From DQ towards DQG, one inequality at a time: the H₇⁻ chain at 1.6 Å, (8e, 7o)

The 7 protons lie in order on a line, with the spacing 1.6 Å. H is the Coulomb Hamiltonian of 8 electrons in all 7 orbitals of STO-6G, taken as natural orbitals of the lowest ¹Ag. This finite model is defined by its integrals in double precision, and its lower bounds say nothing about the continuum.

Orbitals (D2h labels; main atomic weights):
1 (ag): σ; H3/H5 1s 47%, H4 1s 45%
2 (b₁u): σ; H3/H5 1s 63%, H2/H6 1s 36%
3 (ag): σ; H1/H7 1s 46%, H2/H6 1s 45%
4 (b₁u): mixed σ; H1/H7 1s 71%, H2/H6 1s 16%
5 (ag): σ*; H1/H7 1s 49%, H2/H6 1s 28%
6 (b₁u): σ*; H2/H6 1s 48%, H1/H7 1s 29%
7 (ag): σ*; H3/H5 1s 47%, H4 1s 29%

The determinant Φ with occupations |2222000⟩ lies at −3.0819 hartree. E is H's lowest singlet eigenvalue, in millihartree (mEh) from there, and −E will be called the correlation energy. Starting from the DQ lower bound, how much does each short violated inequality of type G buy?

Energy bounds are rounded outwards (lower ones down, upper ones up). The gaps and percentages that follow come from the printed numbers.

⟨H⟩ is linear in the one- and two-electron density matrices (the moments), so its minimum under conditions that every state obeys is a lower bound, here certified in interval arithmetic. The minimizing moments are called the optimum. With annihilators a, occupations n = a†a and their total N, ⟨B†B⟩ ≥ 0 for any linear combination B of monomials aa (D), a†a† (Q) or a†a (G). The moments are spin-invariant, and obey the sum rules ⟨X(N − 8)⟩ = ⟨XS_z⟩ = 0 for X = 1 or a†a.

Full CI (254 ¹Ag functions) gives a state Ψ with the leading weights |2222000⟩ 0.687, |2211110⟩ 0.069, |2220200⟩ 0.059, |2202200⟩ 0.018, |1122011⟩ 0.015, |2121101⟩ 0.013 and occupations 1.900, 1.897, 1.794, 1.722, 0.334, 0.211, 0.142. Another singlet lies only about 108 mEh higher, so an optimum may resemble a mixture of states more than Ψ. Ψ proves E ≤ −237.3 and is numerically exact, so a lower bound's gap to that is its own slack. DQ gives E ≥ −983.1, a gap of 314% of the correlation energy, and DQG gives E ≥ −292.6 (23%, in 0.08 s). Each step below finds a few monomials that expose a violation in the last optimum, imposes the condition on all their combinations (a small block of its matrix), and minimizes again. Progress is given as a share of the way from DQ to DQG. Moments are uncertified, and those of the DQ optimum include the occupations 1.949, 1.001, 1.023, 1.000, 1.019, 1.000, 1.009.

Step 1. The optimum violates G on orbital 6 [σ*]. For B = a†₆↑a₆↓, B†B = (1−n₆↑)n₆↓ = n₆↓ − n₆↑n₆↓ has the mean 0.060 in Ψ, but −0.483 in that optimum. Then E ≥ −983.1, with no visible gain.

Step 2. The optimum violates G on orbitals 2, 3 [σ]. For B = a†₃↑a₂↑, B†B = n₂↑(1−n₃↑) = n₂↑ − n₂↑n₃↑ has the mean 0.097 in Ψ, but −0.433 in that optimum. Then E ≥ −983.0, up by 0.1, and 0.01% of the way.

Step 3. The optimum violates G on orbitals 2 [σ], 4 [mixed σ] and 5, 7 [σ*]. Take B₁ = a†₅↑a₂↓ and B₂ = a†₄↑a₇↓.
rounded mean of | Ψ | after step 2
B₁†B₁ = n₂↓(1−n₅↑) = n₂↓ − n₂↓n₅↑ | 0.792 | 0.175
B₂†B₂ = (1−n₄↑)n₇↓ = n₇↓ − n₄↑n₇↓ | 0.013 | −0.044
B₁†B₂ = a†₂↓a₅↑a†₄↑a₇↓ = a†₂↓a†₄↑a₇↓a₅↑ | −0.033 | −0.396
The last column's −0.044 for B₂ is already impossible, and the cross term makes it worse. For B = B₁ + B₂, ⟨B†B⟩ = 0.175 − 0.044 − 2×0.396 = −0.661, against 0.739 in Ψ. Then E ≥ −983.0, with no visible gain.

Step 4. The optimum violates G on orbitals 2 [σ], 4 [mixed σ] and 6 [σ*]. Take B₁ = a†₂↑a₆↓ and B₂ = a†₂↑a₄↓.
rounded mean of | Ψ | after step 3
B₁†B₁ = (1−n₂↑)n₆↓ = n₆↓ − n₂↑n₆↓ | 0.023 | −0.050
B₂†B₂ = (1−n₂↑)n₄↓ = n₄↓ − n₂↑n₄↓ | 0.039 | −0.121
B₁†B₂ = (1 − n₂↑)a†₆↓a₄↓ | 0.000 | −0.396
The last column's −0.121 for B₂ is already impossible, and the cross term makes it worse. For B = B₁ + B₂, ⟨B†B⟩ = −0.050 − 0.121 − 2×0.396 = −0.963, against 0.062 in Ψ. Then E ≥ −982.3, up by 0.7, and 0.1% of the way.

Step 5. The optimum violates G on orbitals 2, 3 [σ] and 6, 7 [σ*]. Take B₁ = a†₆↓a₇↓ and B₂ = a†₃↑a₂↑.
rounded mean of | Ψ | after step 4
B₁†B₁ = (1−n₆↓)n₇↓ = n₇↓ − n₆↓n₇↓ | 0.063 | 0.013
B₂†B₂ = n₂↑(1−n₃↑) = n₂↑ − n₂↑n₃↑ | 0.097 | 0.000
B₁†B₂ = a†₇↓a₆↓a†₃↑a₂↑ = a†₃↑a†₇↓a₆↓a₂↑ | −0.021 | −0.470
In the last column B₂ has a mean square of about zero, which by Cauchy–Schwarz leaves no room for such a cross term. For B = B₁ + B₂, ⟨B†B⟩ = 0.013 + 0.000 − 2×0.470 = −0.927, against 0.118 in Ψ. Then E ≥ −979.2, up by 3.1, and 0.6% of the way.

Step 6. The optimum violates G on orbitals 2, 3 [σ] and 6, 7 [σ*]. Take B₁ = a†₂↑a₆↓ and B₂ = a†₇↑a₃↓.
rounded mean of | Ψ | after step 5
B₁†B₁ = (1−n₂↑)n₆↓ = n₆↓ − n₂↑n₆↓ | 0.023 | 0.082
B₂†B₂ = n₃↓(1−n₇↑) = n₃↓ − n₃↓n₇↑ | 0.839 | −0.066
B₁†B₂ = a†₆↓a₂↑a†₇↑a₃↓ = a†₆↓a†₇↑a₃↓a₂↑ | 0.020 | 0.240
The last column's −0.066 for B₂ is already impossible, and the cross term makes it worse. For B = B₁ − B₂, ⟨B†B⟩ = 0.082 − 0.066 − 2×0.240 = −0.464, against 0.822 in Ψ. Then E ≥ −977.2, up by 2.0, and 0.9% of the way.

Step 7. The optimum violates G on orbitals 2, 3 [σ] and 6, 7 [σ*]. Take B₁ = a†₂↑a₇↑ and B₂ = a†₃↓a₆↓.
rounded mean of | Ψ | after step 6
B₁†B₁ = (1−n₂↑)n₇↑ = n₇↑ − n₂↑n₇↑ | 0.025 | 0.323
B₂†B₂ = (1−n₃↓)n₆↓ = n₆↓ − n₃↓n₆↓ | 0.047 | 0.072
B₁†B₂ = a†₇↑a₂↑a†₃↓a₆↓ = −a†₃↓a†₇↑a₆↓a₂↑ | −0.012 | −0.351
In the last column the cross term's size exceeds the Cauchy–Schwarz limit √(0.323×0.072) = 0.152. For B = B₁ + B₂, ⟨B†B⟩ = 0.323 + 0.072 − 2×0.351 = −0.307, against 0.048 in Ψ. Then E ≥ −977.1, up by 0.1, and 0.9% of the way.

Step 8. The optimum violates G on orbitals 2, 3 [σ], 4 [mixed σ] and 6, 7 [σ*]. Take B₁ = a†₃↑a₂↓, B₂ = a†₆↑a₇↓ and B₃ = a†₄↑a₇↓.
rounded mean of | Ψ | after step 7
B₁†B₁ = n₂↓(1−n₃↑) = n₂↓ − n₂↓n₃↑ | 0.093 | 0.252
B₂†B₂ = (1−n₆↑)n₇↓ = n₇↓ − n₆↑n₇↓ | 0.049 | 0.239
B₃†B₃ = (1−n₄↑)n₇↓ = n₇↓ − n₄↑n₇↓ | 0.013 | 0.205
B₁†B₂ = a†₂↓a₃↑a†₆↑a₇↓ = a†₂↓a†₆↑a₇↓a₃↑ | 0.012 | 0.298
B₁†B₃ = a†₂↓a₃↑a†₄↑a₇↓ = a†₂↓a†₄↑a₇↓a₃↑ | 0.001 | 0.246
B₂†B₃ = −n₇↓a†₄↑a₆↑ | −0.002 | −0.172
For B = B₁ − B₂ − B₃, the last column gives ⟨B†B⟩ = 0.252 + 0.239 + 0.205 − 2×0.298 − 2×0.246 − 2×0.172 = −0.736, against 0.125 in Ψ. Then E ≥ −974.7, up by 2.4, and 1.2% of the way.

Step 9. The optimum violates G on orbitals 2 [σ], 4 [mixed σ] and 5, 7 [σ*]. Take B₁ = a†₂↑a₇↑, B₂ = a†₅↓a₄↓ and B₃ = a†₄↑a₅↑.
rounded mean of | Ψ | after step 8
B₁†B₁ = (1−n₂↑)n₇↑ = n₇↑ − n₂↑n₇↑ | 0.025 | 0.335
B₂†B₂ = n₄↓(1−n₅↓) = n₄↓ − n₄↓n₅↓ | 0.789 | 0.230
B₃†B₃ = (1−n₄↑)n₅↑ = n₅↑ − n₄↑n₅↑ | 0.095 | 0.197
B₁†B₂ = a†₇↑a₂↑a†₅↓a₄↓ = −a†₅↓a†₇↑a₄↓a₂↑ | 0.033 | 0.301
B₁†B₃ = a†₇↑a₂↑a†₄↑a₅↑ = −a†₄↑a†₇↑a₅↑a₂↑ | −0.016 | 0.303
B₂†B₃ = a†₄↓a₅↓a†₄↑a₅↑ = a†₄↑a†₄↓a₅↓a₅↑ | −0.229 | −0.286
For B = B₁ − B₂ − B₃, the last column gives ⟨B†B⟩ = 0.335 + 0.230 + 0.197 − 2×0.301 − 2×0.303 − 2×0.286 = −1.018, against 0.417 in Ψ. Then E ≥ −973.8, up by 0.9, and 1.3% of the way.

Step 10. The optimum violates G on orbitals 5, 7 [σ*]. Take B₁ = a†₇↓a₅↓ and B₂ = a†₅↑a₇↑.
rounded mean of | Ψ | after step 9
B₁†B₁ = n₅↓(1−n₇↓) = n₅↓ − n₅↓n₇↓ | 0.155 | −0.033
B₂†B₂ = (1−n₅↑)n₇↑ = n₇↑ − n₅↑n₇↑ | 0.060 | −0.051
B₁†B₂ = a†₅↓a₇↓a†₅↑a₇↑ = a†₅↑a†₅↓a₇↓a₇↑ | 0.019 | −0.167
The last column's −0.051 for B₂ is already impossible, and the cross term makes it worse. For B = B₁ + B₂, ⟨B†B⟩ = −0.033 − 0.051 − 2×0.167 = −0.418, against 0.253 in Ψ. Then E ≥ −973.3, up by 0.5, and 1.4% of the way.

Some later steps, taken in the same way:
step | type | the block's lowest eigenvalue | E ≥ | of the way | gap over −E
15 | G | −0.22 | −969.7 | 1.9% | 309%
20 | G | −0.13 | −963.7 | 2.8% | 306%
30 | G | −0.093 | −957.0 | 3.8% | 303%
40 | G | −0.043 | −951.2 | 4.6% | 301%

At step 10, withdrawing the block of step 1, 2, 3, 4, 5, 6, 7, 8, 9 or 10 would cost 0.1, under 0.1, 4.6, under 0.1, under 0.1, 0.2, under 0.1, 3.6, 1.4 or 0.5 mEh. After step 40, the whole matrix still has an eigenvalue of −1.6 in G.